Three electrons on a sphere

Three electrons move on a continuous sphere of radius R = 0.5 bohr. In units of R and ħ²/mR², and with angular momenta l, H = Σ½lᵢ² + ΣV over three pairs, with V = 0.5/r along the chord r. E is the lowest level of symmetry ⁴S°.

Bounds are rounded outwards (lower ones down, upper ones up); a tiny safety margin can shift even round values. Gaps come from the printed numbers.

Shells l = 0, 1, 2, 3, … have energies 0, 1, 3, 6, … This symmetry first occurs in the configuration p³, and has 1, 1, 1, 1, 1, 1, 1, … multiplets at kinetic energies 3, 7, 12, 13, 18, 19, 21, … So r ≤ 2 gives E ≥ 3 + 3 × 0.25 = 3.75.

In Legendre polynomials 1/r = ΣPₖ and r = 4/3 − (4/5)P₁ − (4/21)P₂ − … By exchange symmetry and angular momentum J, that state and the first of some other symmetries have these numbers of pairs.
pair | J | ⟨1/r⟩ = ⟨P₀⟩ + ⟨P₁⟩ + … | ⟨r⟩ | ⁴S° | ²D° | ²Sᵉ | ⁴Pᵉ
sp, antisymmetric | 1 | 1 − 1/3 = 2/3 | 8/5 | 0 | 0 | 3/2 | 2
sp, symmetric | 1 | 1 + 1/3 = 4/3 | 16/15 | 0 | 0 | 1/2 | 0
p², antisymmetric | 1 | 1 + 0 − 1/5 = 4/5 | 48/35 | 3 | 3/2 | 0 | 1
p², symmetric | 0 | 1 + 0 + 2/5 = 7/5 | 44/35 | 0 | 0 | 1 | 0
p², symmetric | 2 | 1 + 0 + 1/25 = 26/25 | 232/175 | 0 | 3/2 | 0 | 0
For ⁴S°, first order is 3 + 0.5 × (2.4000), so E ≤ 4.201. Bazley's V ≥ Π(ΠV⁻¹Π)⁻¹Π, with Π projecting on this configuration, puts 1/⟨r⟩ for ⟨1/r⟩, giving 3 + 0.5 × (2.1875) ≈ 4.094. The untouched levels start at 7, so E ≥ 4.093.

Projecting V + c on all products under a kinetic cut leaves the others above cut − 3c. For example 1/(V + 13.6) ≈ 0.0710 − 0.00225P₁ − 0.00206P₂ − 0.00191P₃ − … Against Rayleigh–Ritz there, relative to the Coulomb shift 1.19:
cut | multiplets | c | lower | upper | gap | time
13 | 3 | 2.9 | 4.1818 | 4.1884 | 0.55% | 60 ms
26 | 7 | 7.2 | 4.18582 | 4.18675 | 0.078% | 0.30 s
45 | 16 | 13.6 | 4.18635 | 4.18661 | 0.022% | 5.2 s (with set-up for all rows)
At the last cut c = 0 would give 4.18462. Altogether 4.18635 ≤ E ≤ 4.18661. In the trial state's main configurations, the projected (and trial) state has weight 0.997 (0.997) in p³ and 0.003 (0.003) in pd², and its pairs average P₁ ≈ −0.026 (−0.026), P₂ ≈ −0.204 (−0.204) and P₃ ≈ 0.010 (0.010).

The same method encloses those other symmetries' lowest levels.
symmetry | first in | first order | lowest level | against E
²D° | p³ | 3 + 0.5 × (1.2000 + 1.5600) ≈ 4.380 | [4.2636, 4.2705] | 0.07699 to 0.08415 above
²Sᵉ | sp² | 2 + 0.5 × (1.0000 + 0.6667 + 1.4000) ≈ 3.533 | [3.437, 3.467] | 0.71935 to 0.74961 below
⁴Pᵉ | sp² | 2 + 0.5 × (1.3333 + 0.8000) ≈ 3.067 | [3.05856, 3.05872] | 1.12763 to 1.12805 below